Slowest relaxation of a stirred mixture of 4 species

N particles react by
2A ⇌ B + C, k = 3 forward, 2 back
A + B ⇌ A + C, k = 2 forward, 3 back
A + B ⇌ C + D, k = 1 forward, 1 back
A + B ⇌ 2D, k = 3 forward, 2 back
A + C ⇌ A + D, k = 3 forward, 2 back
2B ⇌ B + C, k = 2 forward, 3 back
2C ⇌ C + D, k = 6 forward, 4 back
at rates k·nn′/N, or k·n(n − 1)/N for like reactants. Bound the master equation's least nonzero decay rate Δ, over all compositions, as N → ∞.

All bounds are rounded outwards (lower ones down, upper ones up). The percentage width comes from the printed bounds.

Write dp/dt = −Hp/N. Detailed balance holds at A:B:C:D = 2:3:2:3, so H is similar to a sum of positive terms hᵢⱼ, one for each pair of particles. Two particles: H = [[6,0,−2], [0,4,−3], [−6,−4,5]] on AA,BB,BC; H = [[6,−3,0,0,−1,−4], [−2,6,−2,0,0,0], [0,−3,2,0,0,0], [0,0,0,12,−4,0], [−1,0,0,−12,5,0], [−3,0,0,0,0,4]] on AB,AC,AD,CC,CD,DD; and H = 0 on any other pair. So a pair term has norm at most 16.294.

Upper bounds. The fractions obey a′ = −6a² − 4ab + 4bc + cd + 2d², b′ = 3a² − 6ab + 3ac − 2b² + bc + cd + 2d², c′ = 3a² + 3ab − 6ac + 2ad + 2b² − 5bc − 6c² + 3cd, d′ = 7ab + 3ac − 2ad + 6c² − 5cd − 4d². Near an equilibrium, linear observables are eigenfunctions up to an error of order 1/√N, so each nonzero eigenvalue x of the linearized dynamics is at least Δ. Its matrix is minus the Jacobian. For example, by composition A:B:C:D,
2:3:2:3 has [[36,0,−15,−14], [0,22,−12,−14], [−15,−8,42,−10], [−21,−14,−15,38]]/10, x(100x³ − 1380x² + 6067x − 8286) = 0, so Δ ≤ 2.697.

Lower bounds. H² sums products of pair terms that coincide (≥ 0), share one particle (T) or are disjoint (R ≥ 0). If T + tR ≥ κH for n particles and some fixed t, averaging over the n-subsets of N particles gives T + tR(n − 3)/(N − 3) ≥ κH(N − 2)/(n − 2). For large N the left side is at most H², so Δ ≥ κ/(n − 2).

Lower bounds on Δ as n grows. Knabe's version uses only the n-particle gap ε and the pair term's norm, and the other columns are κ/(n − 2):
n | largest matrix | gap ε of H ≥ | Knabe (ε − 16.294)/(n − 2) | t = 0 | t = 1 | t = 100 | seconds
3 | 20 | 0.8205 | none | fails (≈ −6.2) | fails (≈ −6.2) | fails (≈ −6.2) | 0.02
4 | 35 | 2.904 | none | fails (≈ −2.5) | fails (≈ −1.3) | 0.979 | 0.03
5 | 56 | 5.818 | none | fails (≈ −1.2) | fails (≈ −0.029) | 2.643 | 0.03
7 | 120 | 13.18 | none | fails (≈ −0.28) | 1.41 | 2.676 | 0.06
10 | 286 | 22.12 | 0.728 | 0.318 | 2.03 | 2.685 | 0.4

So 2.685 ≤ Δ ≤ 2.697, a width of 0.44% of the upper bound. A worst state (uncertified) at n = 10, t = 100 has mean composition 21:33:19:27%, against 20:30:20:30% for the best equilibrium above.